The ground-state spin of Mn₈ as an 8-site fragment of the triangular lattice

Sites 1…6, 8 are Mn⁴⁺ (s = 3/2); site 7 is Mn³⁺ (s = 2). H = Σ J Sᵢ·Sⱼ over 12 bonds (model values, cm⁻¹):
J = 40 on 4–7, 5–7, 6–7, 7–8
J = 20 on 1–2, 1–3, 2–3, 3–4, 3–5, 4–5, 4–6, 5–8
Without diagonalizing, which total spin from 1/2 to 25/2 has the least energy E(S)? M is the total Sᶻ.

Bounds are rounded outwards (lower ones down, upper ones up) unless marked “about”. Differences and the percentage come from the printed bounds.

Lieb–Mattis fails on the loop 1–2–3–1, with its 3 antiferromagnetic bonds. A best collinear state turns 3, 7 down and frustrates 1–2, 4–5, 4–6, 5–8, for an energy −840 + 2×180 = −480 and |M| = 11/2. Others tie with it at |M| = 5/2.

S(A) sums the spins on the sites A, and a ⊗ b → c gives the sizes of two spins and of their sum. In a coupled state Sᵢ acts as gᵢS(A) (projection theorem), with g = 1 at first. Joining A to B adds the energy K times the product S(A)·S(B), where K = Σ J gᵢgⱼ over the bonds between them:
  Align S(4,5,6,8) to 6: g = 1/4, inner bonds 3×20×2.25 = 135.
  S₁ with S₂, 3/2 ⊗ 3/2 → 1: product (2 − 3.75 − 3.75)/2 = −2.75, K = 20, energy −55; g scales by 1/2 and 1/2.
  S(4,5,6,8) with S₇, 6 ⊗ 2 → 4: product (20 − 42 − 6)/2 = −14, K = 4×40×(1/4) = 40, energy −560; g scales by (42 − 14)/20 = 7/5 and −2/5.
  S(1,2) with S(4…8), 1 ⊗ 4 → 5: product (30 − 2 − 20)/2 = 4, K = 0, energy 0; g scales by (2 + 4)/30 = 1/5 and 4/5.
  S(1,2,4…8) with S₃, 5 ⊗ 3/2 → 7/2: product (15.75 − 30 − 3.75)/2 = −9, K = 2×20×(1/10) + 2×20×(7/25) = 15.2, energy −136.8.
So min E ≤ 135 − 55 − 560 − 136.8 = −616.8, with S = 7/2. A matrix-product state certifies E(7/2) ≤ −625.88. Any sector with a lower bound above that is out.

Split H − 112M into solvable pieces, whose minima add up to a lower bound. M′ is a piece's own M:
  8 S₁·S₂ − 24M′ is least at 3/2 ⊗ 3/2 → 2: 8×(−0.75) − 24×2 = −54
  4 S₃·S(1,2,4) − 16M′ is least at 3/2 ⊗ 9/2 → 3: 4×(−8.25) − 16×3 = −81; likewise S₃·S(1,2,5)
  4 S₇·S(4,6,8) − 14M′ is least at 2 ⊗ 9/2 → 5/2: 4×(−11) − 14×(5/2) = −79; likewise S₇·S(5,6,8)
  12 S₇·S(4,5,6,8) is least at 2 ⊗ 6 → 4: 12×(−14) = −168
  6 S(1,2,3)² − 42M′ is least at spin 5/2: 6×8.75 − 42×(5/2) = −52.5
  8 S(3,4,5)² − 38M′ is least at spin 3/2: 8×3.75 − 38×(3/2) = −27
  2 S(4,5,7)² − 4M′ is least at spin 0: 2×0 − 4×0 = 0
  10 S(4,6,7)² − 40M′ is least at spin 1: 10×2 − 40×1 = −20; likewise S(5,7,8)²
Bonds in several pieces get their full J: 12 + 8 = 20 on 1–2; 12 + 2×4 = 20 on 1–3; 16 + 4 = 20 on 3–4, 4–5; 20 + 12 + 2×4 = 40 on 4–7, 6–7 (and bonds equivalent by symmetry). The pieces' fields total 42 + 24 + 2×16 = 98 on 1, 2; 42 + 38 + 2×16 = 112 on 3; 40 + 38 + 16 + 14 + 4 = 112 on 4, 5; 40 + 2×14 = 68 on 6, 8; 2×40 + 2×14 + 4 = 112 on 7. The field missing on single spins costs at most 2×14×(3/2) + 2×44×(3/2) = 174. Subtract the squares' s(s+1) terms, 454.5. The sum is −54 − 2×81 − 2×79 − 168 − 52.5 − 27 − 2×20 − 174 − 454.5 = −1290, so at M = S, E(S) ≥ −1290 + 112S. That reaches −625.88 at S ≈ 5.93, and excludes S ≥ 13/2.

A moment bound minimizes ⟨H⟩ requiring only ⟨O†O⟩ ≥ 0 for spin polynomials O of a given degree (at degree 3, scalars and vectors on connected sites), and that S² acts as S(S+1) in the moments used. Optimality adds two facts about a sector's lowest state: ⟨[H, Sᵢ·Sⱼ×Sₖ]⟩ = 0, and ⟨[O, [H, O]]⟩ ≥ 0 for O = Σ c Sᵢ·Sⱼ. Certified bounds on E(S) (costs are for S = 7/2), with a dash where one wasn't run:
S | multiplets | degree 1 (14 moments, <0.1 s) ≥ | degree 2 (168, <0.1 s) ≥ | + optimality (168, 0.1 s) ≥ | + degree 3 (663, 0.5 s) ≥ | trial ≤
1/2 | 790 | −711.20 | −592.41 | – | – | –
3/2 | 1400 | −748.52 | −615.54 | – | – | –
5/2 | 1715 | −774.41 | −627.52 | −626.52 | −622.53 | −621.75
7/2 | 1715 | −790.41 | −628.58 | −627.85 | −625.94 | −625.88
9/2 | 1470 | −796.66 | −617.09 | −616.82 | −616.13 | −616.10
11/2 | 1100 | −791.79 | −586.82 | – | – | –
The spins not listed are already excluded.

Degree 1 removes none; degree 2 removes S = 1/2, 3/2, 9/2 and 11/2; optimality removes none; degree 3 removes S = 5/2. E(7/2) is enclosed to 0.06 cm⁻¹ (0.0096% of 625.88). So the ground state has S = 7/2, and not the collinear 5/2 or 11/2. The lowest level of another spin lies between −622.53 + 625.88 = 3.35 and −621.75 + 625.94 = 4.19 cm⁻¹ higher. In H − hM, no higher spin crosses before h = −616.13 + 625.88 = 9.75 cm⁻¹, about 10 T at g = 2 (0.9337 cm⁻¹ per tesla).

Uncertified mean ⟨Sᶻᵢ⟩ at M = S = 7/2 in the last relaxation (trial state in brackets): 0.44 (0.44) on {1,2}, −1.05 (−1.05) on {3}, 1.22 (1.22) on {4,5}, 1.38 (1.38) on {6,8}, −1.51 (−1.51) on {7}. Over all sites they add up to M, apart from rounding.